Conserved strings in eight Majorana fermions with seven couplings

The γᵢ are Hermitian, with γᵢγⱼ + γⱼγᵢ = 2δᵢⱼ, and act on 16 states, of both fermion parities. A string is a Hermitian product such as iγ₁γ₂, and squares to 1. Find the lowest eigenvalue E₀, and the next, of
  (a) H = 2iγ₁γ₄ − 2γ₁γ₂γ₃γ₅ + γ₁γ₄γ₅γ₈ − 2γ₁γ₆γ₇γ₈ − 2γ₂γ₃γ₇γ₈ + γ₂γ₄γ₅γ₇ + 2γ₂γ₅γ₆γ₈
  (b) H = −iγ₁γ₄ − 2γ₁γ₂γ₃γ₅ − 3γ₁γ₄γ₅γ₈ − γ₁γ₆γ₇γ₈ + 2γ₂γ₃γ₇γ₈ + 3γ₂γ₄γ₅γ₇ − 2γ₂γ₅γ₆γ₈
  (c) H = iγ₁γ₄ − 2γ₁γ₂γ₃γ₅ − γ₁γ₄γ₅γ₈ − 3γ₁γ₆γ₇γ₈ − 2γ₂γ₃γ₇γ₈ − γ₂γ₄γ₅γ₇ − γ₂γ₅γ₆γ₈
  (d) H = iγ₁γ₄ + γ₁γ₂γ₃γ₅ + γ₁γ₄γ₅γ₈ + γ₁γ₆γ₇γ₈ + γ₂γ₃γ₇γ₈ − γ₂γ₄γ₅γ₇ − γ₂γ₅γ₆γ₈

Lower bounds are rounded down. Percentages come from the rounded numbers as printed.

(a) A sum Σ aP of mutually anticommuting strings squares to Σ a², so it is at least −√(Σ a²). Splitting the terms into such groups,
  2iγ₁γ₄ − 2γ₁γ₂γ₃γ₅ − 2γ₁γ₆γ₇γ₈ ≥ −√(4 + 4 + 4) = −2√3
  γ₁γ₄γ₅γ₈ − 2γ₂γ₃γ₇γ₈ ≥ −√(1 + 4) = −√5
  γ₂γ₄γ₅γ₇ + 2γ₂γ₅γ₆γ₈ ≥ −3 (term by term)
and E₀ ≥ −3 − 2√3 − √5 ≥ −8.7002.

The independent strings q₁ = γ₁γ₃γ₄γ₇ and q₂ = γ₂γ₅γ₆γ₈ commute with each other and with every term, so each can be set to ±1. Since γ₂γ₄γ₅γ₇ = −q₁·γ₁γ₂γ₃γ₅, γ₂γ₅γ₆γ₈ = q₂,
  H = 2q₂ + 2iγ₁γ₄ + (−2 − q₁)γ₁γ₂γ₃γ₅ − 2γ₁γ₆γ₇γ₈ + γ₁γ₄γ₅γ₈ − 2γ₂γ₃γ₇γ₈.
Here iγ₁γ₄, γ₁γ₂γ₃γ₅ and γ₁γ₆γ₇γ₈ anticommute, and γ₁γ₄γ₅γ₈ and γ₂γ₃γ₇γ₈ anticommute, while the two groups commute. In a sector both groups and their product are traceless, so each gives a square root with either sign.

Each row is a sector. Its lowest level is the constant, if any, minus the length of each vector of coefficients.
q₁ q₂ | constant | coefficients of iγ₁γ₄, γ₁γ₂γ₃γ₅, γ₁γ₆γ₇γ₈ | coefficients of γ₁γ₄γ₅γ₈, γ₂γ₃γ₇γ₈ | lowest level
+ + | 2 | (2, −3, −2) | (1, −2) | 2 − √5 − √17 ≈ −4.359
+ − | −2 | (2, −3, −2) | (1, −2) | −2 − √5 − √17 ≈ −8.359
− + | 2 | (2, −1, −2) | (1, −2) | −1 − √5 ≈ −3.236
− − | −2 | (2, −1, −2) | (1, −2) | −5 − √5 ≈ −7.236

Each choice of the q's and of the roots' signs holds one state. So E₀ = −2 − √5 − √17 ≈ −8.3592, with one state. The next level is −5 − √5, and the gap is −3 + √17 ≈ 1.1231. The first bound was 4.1% too low.

(b) Grouping the terms,
  −iγ₁γ₄ + 3γ₂γ₄γ₅γ₇ − γ₁γ₆γ₇γ₈ ≥ −√(1 + 9 + 1) = −√11
  −3γ₁γ₄γ₅γ₈ + 2γ₂γ₃γ₇γ₈ ≥ −√(9 + 4) = −√13
  −2γ₁γ₂γ₃γ₅ − 2γ₂γ₅γ₆γ₈ ≥ −4 (term by term)
and E₀ ≥ −4 − √11 − √13 ≥ −10.9222.

As before,
  H = −2q₂ − iγ₁γ₄ + (−2 − 3q₁)γ₁γ₂γ₃γ₅ − γ₁γ₆γ₇γ₈ − 3γ₁γ₄γ₅γ₈ + 2γ₂γ₃γ₇γ₈.

q₁ q₂ | constant | coefficients of iγ₁γ₄, γ₁γ₂γ₃γ₅, γ₁γ₆γ₇γ₈ | coefficients of γ₁γ₄γ₅γ₈, γ₂γ₃γ₇γ₈ | lowest level
+ + | −2 | (−1, −5, −1) | (−3, 2) | −2 − 3√3 − √13 ≈ −10.802
+ − | 2 | (−1, −5, −1) | (−3, 2) | 2 − 3√3 − √13 ≈ −6.802
− + | −2 | (−1, 1, −1) | (−3, 2) | −2 − √3 − √13 ≈ −7.338
− − | 2 | (−1, 1, −1) | (−3, 2) | 2 − √3 − √13 ≈ −3.338

Each choice of the q's and of the roots' signs holds one state. So E₀ = −2 − 3√3 − √13 ≈ −10.8017, with one state. The next level is −2 − √3 − √13, and the gap is 2√3 ≈ 3.4641. The first bound was 1.1% too low.

(c) Grouping the terms,
  iγ₁γ₄ − 2γ₁γ₂γ₃γ₅ − 3γ₁γ₆γ₇γ₈ ≥ −√(1 + 4 + 9) = −√14
  −γ₁γ₄γ₅γ₈ − 2γ₂γ₃γ₇γ₈ ≥ −√(1 + 4) = −√5
  −γ₂γ₄γ₅γ₇ − γ₂γ₅γ₆γ₈ ≥ −2 (term by term)
and E₀ ≥ −2 − √5 − √14 ≥ −7.9778.

As before,
  H = −q₂ + iγ₁γ₄ + (−2 + q₁)γ₁γ₂γ₃γ₅ − 3γ₁γ₆γ₇γ₈ − γ₁γ₄γ₅γ₈ − 2γ₂γ₃γ₇γ₈.

q₁ q₂ | constant | coefficients of iγ₁γ₄, γ₁γ₂γ₃γ₅, γ₁γ₆γ₇γ₈ | coefficients of γ₁γ₄γ₅γ₈, γ₂γ₃γ₇γ₈ | lowest level
+ + | −1 | (1, −1, −3) | (−1, −2) | −1 − √5 − √11 ≈ −6.553
+ − | 1 | (1, −1, −3) | (−1, −2) | 1 − √5 − √11 ≈ −4.553
− + | −1 | (1, −3, −3) | (−1, −2) | −1 − √5 − √19 ≈ −7.595
− − | 1 | (1, −3, −3) | (−1, −2) | 1 − √5 − √19 ≈ −5.595

Each choice of the q's and of the roots' signs holds one state. So E₀ = −1 − √5 − √19 ≈ −7.5950, with one state. The next level is −1 − √5 − √11, and the gap is −√11 + √19 ≈ 1.0423. The first bound was 5.0% too low.

(d) Grouping the terms,
  iγ₁γ₄ + γ₁γ₂γ₃γ₅ + γ₁γ₆γ₇γ₈ ≥ −√(1 + 1 + 1) = −√3
  γ₁γ₄γ₅γ₈ + γ₂γ₃γ₇γ₈ ≥ −√(1 + 1) = −√2
  −γ₂γ₄γ₅γ₇ − γ₂γ₅γ₆γ₈ ≥ −2 (term by term)
and E₀ ≥ −2 − √2 − √3 ≥ −5.1463.

As before,
  H = −q₂ + iγ₁γ₄ + (1 + q₁)γ₁γ₂γ₃γ₅ + γ₁γ₆γ₇γ₈ + γ₁γ₄γ₅γ₈ + γ₂γ₃γ₇γ₈.

q₁ q₂ | constant | coefficients of iγ₁γ₄, γ₁γ₂γ₃γ₅, γ₁γ₆γ₇γ₈ | coefficients of γ₁γ₄γ₅γ₈, γ₂γ₃γ₇γ₈ | lowest level
+ + | −1 | (1, 2, 1) | (1, 1) | −1 − √2 − √6 ≈ −4.864
+ − | 1 | (1, 2, 1) | (1, 1) | 1 − √2 − √6 ≈ −2.864
− + | −1 | (1, 0, 1) | (1, 1) | −1 − 2√2 ≈ −3.828
− − | 1 | (1, 0, 1) | (1, 1) | 1 − 2√2 ≈ −1.828

Each choice of the q's and of the roots' signs holds one state. So E₀ = −1 − √2 − √6 ≈ −4.8637, with one state. The next level is −1 − 2√2, and the gap is −√2 + √6 ≈ 1.0353. The first bound was 5.8% too low.